Barta bounds for the 7gδ level of NH⁷⁺ at R = 1.5

An electron in ℝ³ has H = −½Δ − 7/r_A − 1/r_B in atomic units, with A and B fixed 1.5 apart. With ξ = (r_A+r_B)/1.5 and η = (r_B−r_A)/1.5, 7gδ is ρ²e^(2iφ)f(ξ)g(η), in cylindrical ρ and φ, where f has 2 nodes and g has 2 nodes. We enclose its energy E without any integral.

Bounds are rounded outwards (lower ones down, upper ones up). Gaps come from the printed bounds.

For E = −(8/9)p², 2r_Ar_B(H−E) acts on fg as the sum of
X = −(ξ²−1)∂² − 6ξ∂ + p²(ξ²−1) − 12ξ and Y = −(1−η²)∂² + 6η∂ + p²(1−η²) − 9η.
X's third eigenvalue α and Y's third β grow with p and cancel at 7gδ, so α + β ≥ 0 at some p proves E ≥ −(8/9)p². Barta's inequality, applied between the nodes, keeps them within the ranges of Xf/f and Yg/g for trial functions with the right numbers of nodes. These ratios have poles unless Xf and Yg vanish at the nodes.

From below, take p = 0.862, t = (ξ−1)/(ξ+1) in [0,1), and f = (ξ+1)^(3.961) e^(−0.862ξ)h(t). Then Xf/f has the term (1.724×6.961 − 12)ξ ≥ 0.000764, and the rest is −18.7118 − 23.6115t − [t(1−t)²h″ + (3 + 2.474t − 8.922t²)h′]/h. Put h = (t−0.6341)(t−0.7842)exp(∫v dt) with v ≈ 1.1367 − 0.4013t, which makes Xf vanish at 0.6341 and 0.7842. That makes the rest
−13.5653 − 4.2524t + 7.2099t² − 4.8521t³ + 1.2345t⁴ − 0.1611t⁵,
whose turning and end values are −13.5653 at t = 0, −14.4257 at 0.54, −14.3748 at 0.90 and −14.3865 at 1. Adding the ξ term's 0.000764, α ≥ −14.425.
Put g = (η+0.166)(η−0.543)exp(∫v dη) with v = ℓ + (η+0.166)(η−0.543)(0.001), where ℓ ≈ 0.8986 + 0.0019η has the least degree that makes Yg vanish at −0.166 and 0.543. Then Yg/g = 0.7430 − 9η − 0.7430η² − (1−η²)(0.8090 + 0.0048η + 0.0018η² + (3×10⁻⁶)η³ + (1×10⁻⁶)η⁴) + 6η(0.8986 + 0.0016η + 0.001η²) − (−14.6718 − 3.5921η − 0.0070η² − 0.004η³), the last bracket coming from differentiating the factor (η+0.166)(η−0.543). That is
14.6059 − 0.0214η + 0.0806η² + 0.0148η³ + 0.0018η⁴ + (3×10⁻⁶)η⁵ + (1×10⁻⁶)η⁶,
whose turning and end values are 14.6948 at η = −1, 14.6045 at 0.13 and 14.6817 at 1. So β ≥ 14.604, α + β ≥ 0.179, and E ≥ −(8/9)(0.862)² ≥ −0.6605. Here and below, coefficients are shown rounded, but each step and value uses the exact ones.

From above, take p = 0.855, and f = (ξ+1)^(4.017) e^(−0.855ξ)h(t). Then Xf/f has the term (1.71×7.017 − 12)ξ ≤ −0.00093, and the rest is −18.9201 − 24.1703t − [t(1−t)²h″ + (3 + 2.614t − 9.034t²)h′]/h. Put h = (t−0.6401)(t−0.7873)exp(∫v dt) with v ≈ 1.4700 − 0.8383t, which makes Xf vanish at 0.6401 and 0.7873. That makes the rest
−14.8327 − 2.8960t + 10.3872t² − 11.1746t³ + 3.8702t⁴ − 0.7028t⁵,
whose turning and end values are −14.8327 at t = 0, −15.0799 at 0.20, −14.7856 at 0.66 and −15.3486 at 1. Adding the ξ term's −0.00093, α ≤ −14.786.
Put g = (η+0.166)(η−0.543)exp(∫v dη) with v = ℓ + (η+0.166)(η−0.543)(0.001), where ℓ ≈ 0.8986 + 0.0019η has the least degree that makes Yg vanish at −0.166 and 0.543. Then Yg/g = 0.7310 − 9η − 0.7310η² − (1−η²)(0.8090 + 0.0048η + 0.0018η² + (3×10⁻⁶)η³ + (1×10⁻⁶)η⁴) + 6η(0.8986 + 0.0016η + 0.001η²) − (−14.6718 − 3.5921η − 0.0070η² − 0.004η³)
= 14.5938 − 0.0214η + 0.0926η² + 0.0148η³ + 0.0018η⁴ + (3×10⁻⁶)η⁵ + (1×10⁻⁶)η⁶,
whose turning and end values are 14.6948 at η = −1, 14.5926 at 0.11 and 14.6817 at 1. So β ≤ 14.695, α + β ≤ −0.091, and E ≤ −(8/9)(0.855)² ≤ −0.6498.

At p = 0.862, α's floor −14.425 becomes −16.97 with the node 0.6341 at 0.6241, −33.54 with the node 0.6341 at 0.6441, −57.69 with the node 0.7842 at 0.7742 and −20.98 with the node 0.7842 at 0.7942. At p = 0.862, β's floor 14.604 becomes 12.45 with the node −0.166 at −0.216, 9.68 with the node −0.166 at −0.116, 7.97 with the node 0.543 at 0.493, 11.18 with the node 0.543 at 0.593 and 14.603 without the coefficient 0.001. Without (ξ+1)^(3.961), Xf/f would fall like −6.828ξ and give no bound.

Tuning p, the nodes and the polynomials in the two exponents, of the listed degrees in t and η, gives these bounds on E. It starts from a fit to the finite-difference results below. The slack is how far the floors lie under α and β at the true p.
degrees | lower | upper | gap/(−E) | slack under α, β | time
2, 2 | −0.6560 | −0.6531 | 0.44% | 0.03, 0.002 | 90 ms
2, 3 | −0.6559 | −0.6532 | 0.41% | 0.03, 0.0001 | 0.1 s
3, 4 | −0.65532 | −0.65487 | 0.069% | 0.002, 1×10⁻⁵ | 0.1 s
3, 5 | −0.65532 | −0.65487 | 0.069% | 0.002, <10⁻⁶ | 0.2 s
4, 6 | −0.655276 | −0.655237 | 0.0060% | 0.0007, <10⁻⁶ | 0.1 s
5, 8 | −0.6552635 | −0.6552559 | 0.0012% | 6×10⁻⁵, <10⁻⁶ | 0.2 s
6, 10 | −0.65526256 | −0.65526165 | 0.00014% | 2×10⁻⁵, <10⁻⁶ | 0.3 s

Finite differences, uncertified, give E ≈ −0.655262 and α = −β ≈ −14.63, with f vanishing at t ≈ 0.637 and 0.786 and g vanishing at η ≈ −0.166 and 0.543.